Ground state of 3 logarithmic charges on the real line beside 1 fixed charge

3 classical unit charges move on the real line, with the pair energy −ln|x − x′|. Each also has the energy U(x) = x²/2 − (1/2)x − ln|x|, from a displaced harmonic trap and a charge 1 fixed at 0. Find the lowest energy E₀, and how many charges lie on each side of 0.

Bounds, including the cost of any other n, are rounded outwards (lower ones down, upper ones up). Gaps come from the printed bounds.

With the order fixed, and the number n of charges left of 0, every term is convex, so the energy lies above its tangent plane and a stationary point is that sector's minimum. Following Stieltjes, let y = Π(x − x_i). The force on x_i from the other mobile charges is y″/(2y′), and must equal U′ = x − 1/2 − 1/x. So xy″ + (−2x² + x + 2)y′ vanishes at all 3 zeros of y, and is a multiple of y. The leading power fixes the factor as −6x + λ, with λ still free.

Moving −6xy to the left leaves a tridiagonal eigenvalue problem for λ:
1 ↦ 6x
x ↦ 4x² + x + 2
x² ↦ 2x³ + 2x² + 6x
x³ ↦ 3x³ + 12x²
The leading minors of λ minus this matrix, by the three-term recursion, are
λ
λ² − λ − 12
λ³ − 3λ² − 34λ + 24
λ⁴ − 6λ³ − 49λ² + 150λ + 216

The last has 4 real roots. Each gives a y with a different n, as isolating its zeros in interval arithmetic shows, so every sector is covered. Σx and E use the unrounded zeros.
λ | Σx | zeros | n | E, at least
−5.8 | 4.4 | 0.562, 1.409, 2.429 | 0 | 0.7683
−1.105 | 2.053 | −1.14, 1.035, 2.158 | 1 | −0.533566
3.636 | −0.318 | −1.522, −0.581, 1.785 | 2 | 0.6262
9.269 | −3.135 | −1.842, −0.965, −0.327 | 3 | 4.4903
Each sector attains its E, so −0.533566 ≤ E₀ ≤ −0.533565, with n = 1. Any other n costs at least 1.1 more. For n = 1, y ≈ x³ − 2.053x² − 1.407x + 2.546.

Cluster bounds, for comparison. Averaging over all subsets of m charges, E is 6/(m(m − 1)) times the mean energy of a subset in the weaker field tU, with t = (m − 1)/2. The same equation gives a subset's minimum. The last column is the gap per pair, relative to the unit coupling.
m | t | best positions | minimum | factor | lower bound | gap
2 | 1/2 | −1.104, 1.764 | −0.46925 | 3 | −1.408 | 29%